# Onsager's bound, improved by the squares of the random-phase approximation: one N–O σ bond and one O–O σ bond of the molecule C₂H₇NO₂ (SMILES CCOON) with its O3–O4–N angle at 120°

The molecule C₂H₇NO₂ (SMILES CCOON, with its heavy atoms numbered from the left), with its O3–O4–N angle set to 120°. Bond lengths in Å: O3–O4 1.49; O4–N 1.33. We keep 4 electrons in 4 localized RHF/6-31G orbitals, and freeze the other 38. Filled in the mean field: 1 = σ(O4–N), 2 = σ(O3–O4). Empty: 3 = σ*(O3–O4), 4 = σ*(O4–N). The exchange integrals (pq|pq) listed below are rounded up, to keep the repulsion positive.

H = Σ h_pq E_pq + ½ Σ (pq|rs) (E_pq E_rs − δ_qr E_ps), where E_pq = a†_p↑ a_q↑ + a†_p↓ a_q↓. It is defined by these rounded integrals, in units of 10 millihartree, with h_pq = h_qp and (pq|rs) = (qp|rs) = (rs|pq). Any others are zero.
h11 = −281, h22 = −242, h33 = −177, h44 = −162, h12 = −16, h13 = 4, h14 = −30, h23 = 30, h24 = −2, h34 = 4
(11|11) = 82, (11|22) = 48, (11|33) = 50, (11|44) = 74, (22|22) = 69, (22|33) = 66, (22|44) = 44, (33|33) = 68, (33|44) = 47, (44|44) = 73
(12|12) = 3, (13|13) = 3, (14|14) = 21, (23|23) = 23, (24|24) = 3, (34|34) = 3
(11|12) = 1, (11|14) = 7, (11|23) = −16, (11|24) = 3, (11|34) = 2, (22|12) = 4, (22|13) = −3, (22|14) = 12, (22|23) = −1, (22|24) = −2, (33|12) = 3, (33|13) = −2, (33|14) = 12, (33|24) = −2, (33|34) = 1, (44|13) = 1, (44|14) = 1, (44|23) = −14, (44|24) = 3, (44|34) = 2
(12|13) = −2, (12|14) = 3, (12|23) = −1, (12|24) = 1, (12|34) = −2, (13|14) = −1, (13|24) = −1, (13|34) = 2, (14|23) = −7, (14|24) = −2, (14|34) = 1, (23|24) = −1, (23|34) = −2, (24|34) = −2

Proved bounds are rounded outwards, the gaps between them come from the printed numbers, and a number after “at most” is rounded up. Means, estimates and other approximate numbers below are rounded one at a time, so a list of them can miss its exact total in the last digit, and one that shows as zero may just be small. The bounds and gains that are used to compare choices come from unrounded coefficients, so a proof with rounded ones can differ from them. Choices that are combined are tuned again together, so their gains do not simply add.

The aim is to bound the lowest energy E of 4 electrons from below, by writing H as nonnegative operators plus a one-electron operator. Write E12 for E_pq with p = 1 and q = 2, n1 = E11, T12 = E12 + E21 and |A|² = A†A.

## The repulsion as a sum of squares

Measure the densities from their mean-field values: δn1 = n1 − 2, δn2 = n2 − 2, δn3 = n3 and δn4 = n4. Let X_pq be δn_p for p = q and T_pq for p < q, and W = ½ Σ (pq|rs) X_pq X_rs, summed over p ≤ q and r ≤ s. Then H − W = Σ h_pq E_pq + J − S. Here J is the mean field's Hartree potential less its Hartree energy, and S = ½ Σ (pr|rq) E_pq is the self-interaction:
J = −494 + 260 n1 + 234 n2 + 232 n3 + 236 n4 + 10 T12 − 6 T13 + 38 T14 − 34 T23 + 2 T24 + 4 T34
S = 54.5 n1 + 49 n2 + 48.5 n3 + 50 n4 + 1.5 T12 − T13 + 5.5 T14 − 2.5 T23 + T24 + 0.5 T34

Completing the square in each X in turn (a Cholesky factorization) writes W as a sum of squares of Hermitian operators, whose weights are all positive: δn1 41, δn2 20, δn3 2.3, δn4 2.9, T12 1.3, T13 0.80, T14 5.7, T23 6.1, T24 0.74, T34 0.20. Dropping W, as Onsager did, leaves
H ≥ −494 − 75.5 n1 − 57 n2 + 6.5 n3 + 24 n4 − 7.5 T12 − T13 + 2.5 T14 − 1.5 T23 − T24 + 7.5 T34
A one-electron operator is least when the lowest eigenvectors of its matrix are filled with two electrons each. Its eigenvalues, rounded down, are −78.23, −54.4, 3.77 and 26.84, so E ≥ −494 − 2·78.23 − 2·54.4 = −759.26. Here and below, weights and slacks are shown rounded, but the weights' signs and the bounds on the eigenvalues were checked in exact arithmetic.

## A trial state

H is small enough to diagonalize numerically, so we use the ground state and its energy to choose a short trial state, allowing up to seven configurations and 26 determinants in all. For an upper bound, mix these configurations, where |↑↓02⟩ means a†_1↑ a†_2↓ a†_4↑ a†_4↓ acting on the vacuum, and so on:
φ1 = |2200⟩
φ2 = |2020⟩
φ3 = |0202⟩
φ4 = |↑↑↓↓⟩ − 2|↑↓↑↓⟩ + |↑↓↓↑⟩ + |↓↑↑↓⟩ − 2|↓↑↓↑⟩ + |↓↓↑↑⟩
φ5 = |0022⟩
φ6 = |↑↓02⟩ − |↓↑02⟩
φ7 = |20↑↓⟩ − |20↓↑⟩
The determinant |2200⟩ has the energy −2·281 − 2·242 + 82 + 69 + 4·48 − 2·3 = −709. By the Slater–Condon rules, the lower triangle of ⟨φi|H + 709|φj⟩ is
φ1: 0
φ2: 23, 137
φ3: 21, 0, 213
φ4: −42, −30, −30, 2340
φ5: 0, 21, 23, −42, 354
φ6: 4, 0, −20, −54, 0, 396
φ7: −2, 20, 0, 60, 2, 6, 328
Take ψ = 200 φ1 − 32 φ2 − 19 φ3 + 3 φ4 + 3 φ5 − 3 φ6 + 3 φ7. Then ⟨ψ|H + 709|ψ⟩ = −266027 and ⟨ψ|ψ⟩ = 41538, so E ≤ −709 − 266027/41538 ≤ −715.40.

## Where the slack is

Dropping W treats every X as if it could stay at zero. But in |2200⟩ a transition density T_ia, from an orbital i to an emptier orbital a, has ⟨T_ia²⟩ = n_i − n_a, so the loss should be near ½ Σ (n_i − n_a)(ia|ia) = 3 + 21 + 23 + 3 = 50. The bounds are in fact about 43.86 apart, of which ⟨W⟩ in ψ is 38.17, and 5.68 is the one-electron operator's mean in ψ above its minimum. Rounding accounts for the remaining 0.01.

## Squares that nearly vanish on the ground state

The de-excitation E_ia gives zero on the mean-field state, so a square built around it wastes little. With a little T_ia added, w E_ia + c T_ia = (w + c) E_ia + c E_ai has the form of an annihilation operator of the random-phase approximation. For any C = Σ c_pq X_pq and w > 0,
|w E_ia + C|²/w = w E_ai E_ia + ½ (T_ia C + C T_ia) + C²/w + ½ [E_ai − E_ia, C].
The two middle terms come out of W. The commutator is a one-electron operator, by [E_pq, E_rs] = δ_qr E_ps − δ_ps E_rq. The first term has to be paid for by the gap between the two orbitals' levels, which are the coefficients of n_i and n_a in the bound on H above. The operator E_ai E_ia is at most 2, and vanishes if a is empty or i is full, so for any split w = u + v with u, v ≥ 0,
2u (2 − n_i) + 2v n_a − w E_ai E_ia ≥ 0.
Subtracting this from H raises level i by 2u and lowers level a by 2v. For an estimate take C = c T_ia alone. It uses up the term ½ K T_ia² of W, where K = (ia|ia), when c + c²/w = K/2, and its commutator c (n_a − n_i) then gains c for each electron that i has more than a. The levels meet when 2w + 2c reaches their gap Δ, which gives c = KΔ/(2K + 2Δ).

| excitation i → a | K | Δ | c | w | estimated gain |
| --- | --- | --- | --- | --- | --- |
| 1 → 3 | 3 | 82 | 1.45 | 39.6 | 2.9 |
| 1 → 4 | 21 | 99.5 | 8.67 | 41.1 | 17.3 |
| 2 → 3 | 23 | 63.5 | 8.44 | 23.3 | 16.9 |
| 2 → 4 | 3 | 81 | 1.45 | 39.1 | 2.9 |

Excitations that share an orbital have to share its distance from the Fermi level, so begin with the best set that share none, leaving out any that gains under a tenth as much as the largest. That is 1 → 4 and 2 → 3, for an estimated gain of 34.2. Once T_ia² is used up, W can stay positive only if its other terms with T_ia go too. So each further X_pq enters C with about (ia|pq)/(1 + 2c/w), less whatever any other squares already take of that coupling. Since all the levels have to fit around one Fermi level, we take w and its split into u and v from a numerical optimization of every coefficient, and then tune them to suit this rule for C.

For 1 → 4 take u = 15 and v = 11:
60 − 30 n1 + 22 n4 − 26 E41E14 ≥ 0
|26 E14 + C14|²/26 ≥ 0, with C14 = 7.92 T14 + 3.4 δn1 + 7.5 δn2 + 7.5 δn3 − 0.2 δn4 + 1.8 T12 − 0.6 T13 − 2.38 T23 − 1.3 T24 + 0.5 T34
½ [E41 − E14, C14] = −7.92 n1 + 7.92 n4 + 0.65 T12 − 0.25 T13 + 1.8 T14 + 0.9 T24 − 0.3 T34

For 2 → 3 take u = 8.7 and v = 10:
34.8 − 17.4 n2 + 20 n3 − 18.7 E32E23 ≥ 0
|18.7 E23 + C23|²/18.7 ≥ 0, with C23 = 7.91 T23 − 8.3 δn1 + 0.2 δn2 + 0.7 δn3 − 7.6 δn4 − 0.4 T12 − 0.1 T13 − 1.71 T14 − 0.7 T24 − T34
½ [E32 − E23, C23] = −7.91 n2 + 7.91 n3 + 0.05 T12 − 0.2 T13 − 0.25 T23 + 0.5 T24 − 0.35 T34

Subtract all these nonnegative operators from H. An exact Cholesky factorization confirms that what remains of W is still a sum of squares. Its terms in the T_ia² are roughly
1.5 T13² + 0.011 T14² + 0.026 T23² + 1.4 T24²
Dropping it leaves
H ≥ −588.8 − 37.58 n1 − 31.69 n2 − 21.41 n3 − 5.92 n4 − 8.2 T12 − 0.55 T13 + 0.7 T14 − 1.25 T23 − 2.4 T24 + 8.15 T34
Its eigenvalues, rounded down, are −43.42, −26.24, −24.82 and −2.14, so E ≥ −588.8 − 2·43.42 − 2·26.24 = −728.12.

The lower bound is at most 12.72 below the upper bound. Evaluating each nonnegative part in ψ shows where that slack lies.

| part | slack |
| --- | --- |
| the bound on E41E14 | 0.53 |
| the square for 1 → 4 | 1.75 |
| the bound on E32E23 | 0.98 |
| the square for 2 → 3 | 1.40 |
| what remains of W | 6.13 |
| the one-electron part | 1.93 |

## What to add next

- A square for another excitation takes its exchange integral out of W, but competes for the same gaps.
- The bound on E_ai E_ia is loose when both electrons have moved from i to a. Squares of pair operators can put that slack to use. A plain square leaves a loss of K − 2c = K²/(K + Δ), which is roughly twice the pair's true correlation energy, so they should win back about half of that.
- Any sum q of the δn is an integer, so q(q + 1) ≥ 0 and q(q − 1) ≥ 0. Subtracting a multiple of the first spends some of W to lower those orbitals' levels, and of the second to raise them, which can leave more room for u and v.
- A leftover term in T_ia lets the one-electron part mix i and a without paying any repulsion. Centring the squares on another density adds that density's potential, which can cancel the term.

With every coefficient optimized numerically, the inequalities used so far would give about −727.79. The table has a selection of candidates. The last column is how much each candidate would add to that, optimized in the same way (computed, not proved).

| candidate | evidence | gain |
| --- | --- | --- |
| a square for 1 → 3 | what remains of W's T13² term is 2.9 in ψ, and level 3 is now 16.2 above level 1 | 1.34 |
| a square for 2 → 4 | what remains of W's T24² term is 2.7 in ψ, and level 4 is now 25.8 above level 2 | 2.02 |
| pair squares for 1 → 4 | ½ K²/(K + Δ) ≈ 1.83 | 1.71 |
| pair squares for 2 → 3 | ½ K²/(K + Δ) ≈ 3.06 | 2.04 |
| a downward shift of levels 2 and 3 | now at −31.7 and −21.4 | 0.00 |
| an upward shift of levels 2 and 3 | now at −31.7 and −21.4 | 0.00 |
| new centres | T24 has the coefficient −2.4, and level 4 is now 25.8 above level 2 | 0.53 |

Go through the best candidates in order of gain, keeping each that still adds enough to those already kept, up to three now and two more in a second and last round. What counts as enough is set afresh in each round, from its best gain and the distance to the upper bound. Take pair squares for 2 → 3, a square for 2 → 4 and pair squares for 1 → 4, for a bound of about −721.99.

After that the others would add: a square for 1 → 3, 1.71; a downward shift of levels 2 and 3, 0.00; an upward shift of levels 2 and 3, 0.00; new centres, 0.40.

Take a square for 1 → 3 as well, for a bound of about −720.28.

## The improved proof

Start again from Onsager's form of H, with new weights and with operators D in place of the C. The weights are found as before, and the D follow the same rule as the C. With that rule and the rounding, the proof can fall short of the optimized bound.

With the pair operator P_p = a_p↓ a_p↑, the bound on E_ai E_ia still holds after subtracting 2u |P_i†|² + 2v |P_a|². Put in their place 2u |P_i† + t P_a†|² + 2v |P_a + t P_i|², which nearly vanish if −t is near the amplitude for moving the pair from i to a. Since 2 (P_a†P_i + P_i†P_a) = T_ia² − 2 E_ai E_ia + n_a − n_i, 2|P_i|² ≤ n_i and 2|P_a†|² ≤ 2 − n_a, that gives
2u (2 − n_i) + 2v n_a + ½ s (T_ia² + n_a − n_i) + u t² (2 − n_a) + v t² n_i − w E_ai E_ia ≥ 0,
where s = 2 (u + v) t and w = u + v + s. We round u t² and v t² up.

For 1 → 4 take u = 11, v = 7 and s = 6.7, so that t ≈ 0.19:
44.78 − 25.1 n1 + 16.96 n4 + 3.35 T14² − 24.7 E41E14 ≥ 0
|24.7 E14 + D14|²/24.7 ≥ 0, with D14 = 5.62 T14 + 3.6 δn1 + 8.2 δn2 + 8.3 δn3 − 0.4 δn4 + 2 T12 − 0.65 T13 − 2.42 T23 − 1.22 T24 + 0.5 T34
½ [E41 − E14, D14] = −5.62 n1 + 5.62 n4 + 0.61 T12 − 0.25 T13 + 2 T14 + T24 − 0.325 T34

For 2 → 3 take u = 8.4, v = 8 and s = 6.6, so that t ≈ 0.20:
34.3 − 19.77 n2 + 18.95 n3 + 3.3 T23² − 23 E32E23 ≥ 0
|23 E23 + D23|²/23 ≥ 0, with D23 = 6.25 T23 − 9.8 δn1 + 0.3 δn2 + δn3 − 9 δn4 − 0.4 T12 − 0.09 T13 − 2.26 T14 − 0.67 T24 − 1.3 T34
½ [E32 − E23, D23] = −6.25 n2 + 6.25 n3 + 0.045 T12 − 0.2 T13 − 0.35 T23 + 0.65 T24 − 0.335 T34

For 2 → 4 take u = 0 and v = 5:
10 n4 − 5 E42E24 ≥ 0
|5 E24 + D24|²/5 ≥ 0, with D24 = 1.13 T24 + 1.9 δn1 − δn2 − 0.9 δn3 + 1.8 δn4 + 0.7 T12 − 0.46 T13 − 0.25 T14 − 0.15 T23 − 1.3 T34
½ [E42 − E24, D24] = −1.13 n2 + 1.13 n4 + 0.125 T12 + 0.35 T14 + 0.65 T23 − 1.4 T24 − 0.075 T34

For 1 → 3 take u = 2.3 and v = 0:
9.2 − 4.6 n1 − 2.3 E31E13 ≥ 0
|2.3 E13 + D13|²/2.3 ≥ 0, with D13 = 0.98 T13 + 0.3 δn1 − 1.5 δn2 − 0.9 δn3 + 0.7 δn4 − 0.9 T12 − 0.06 T14 − 0.01 T23 − 0.21 T24 + T34
½ [E31 − E13, D13] = −0.98 n1 + 0.98 n3 + 0.005 T12 + 0.6 T13 − 0.5 T14 − 0.45 T23 − 0.03 T34

Subtract all these nonnegative operators from H. An exact Cholesky factorization confirms that what remains of W is still a sum of squares. Its terms in the T_ia² are roughly
0.043 T13² + 0.015 T14² + 0.010 T23² + 0.016 T24²
Dropping it leaves
H ≥ −582.28 − 39.2 n1 − 29.85 n2 − 19.68 n3 − 9.71 n4 − 8.285 T12 − 1.15 T13 + 0.65 T14 − 1.35 T23 − 1.25 T24 + 8.265 T34
Its eigenvalues, rounded down, are −44.17, −25.17, −24.21 and −4.91, so E ≥ −582.28 − 2·44.17 − 2·25.17 = −720.96.

The lower bound is at most 5.56 below the upper bound. Evaluating each nonnegative part in ψ shows where that slack lies.

| part | slack |
| --- | --- |
| the bound on E41E14 | 0.37 |
| the square for 1 → 4 | 0.73 |
| the bound on E32E23 | 0.13 |
| the square for 2 → 3 | 0.28 |
| the bound on E42E24 | 0.21 |
| the square for 2 → 4 | 0.61 |
| the bound on E31E13 | 0.09 |
| the square for 1 → 3 | 0.88 |
| what remains of W | 0.58 |
| the one-electron part | 1.67 |
| rounding of the total and of the rows above | 0.01 |

## Result

So −720.96 ≤ E ≤ −715.40 is proved for this Hamiltonian. The window is 5.56 wide (about 56 millihartree), against the 6.4 by which the upper bound lies below the mean-field determinant. Diagonalizing in floating point gives E ≈ −715.60, which isn't part of the proof.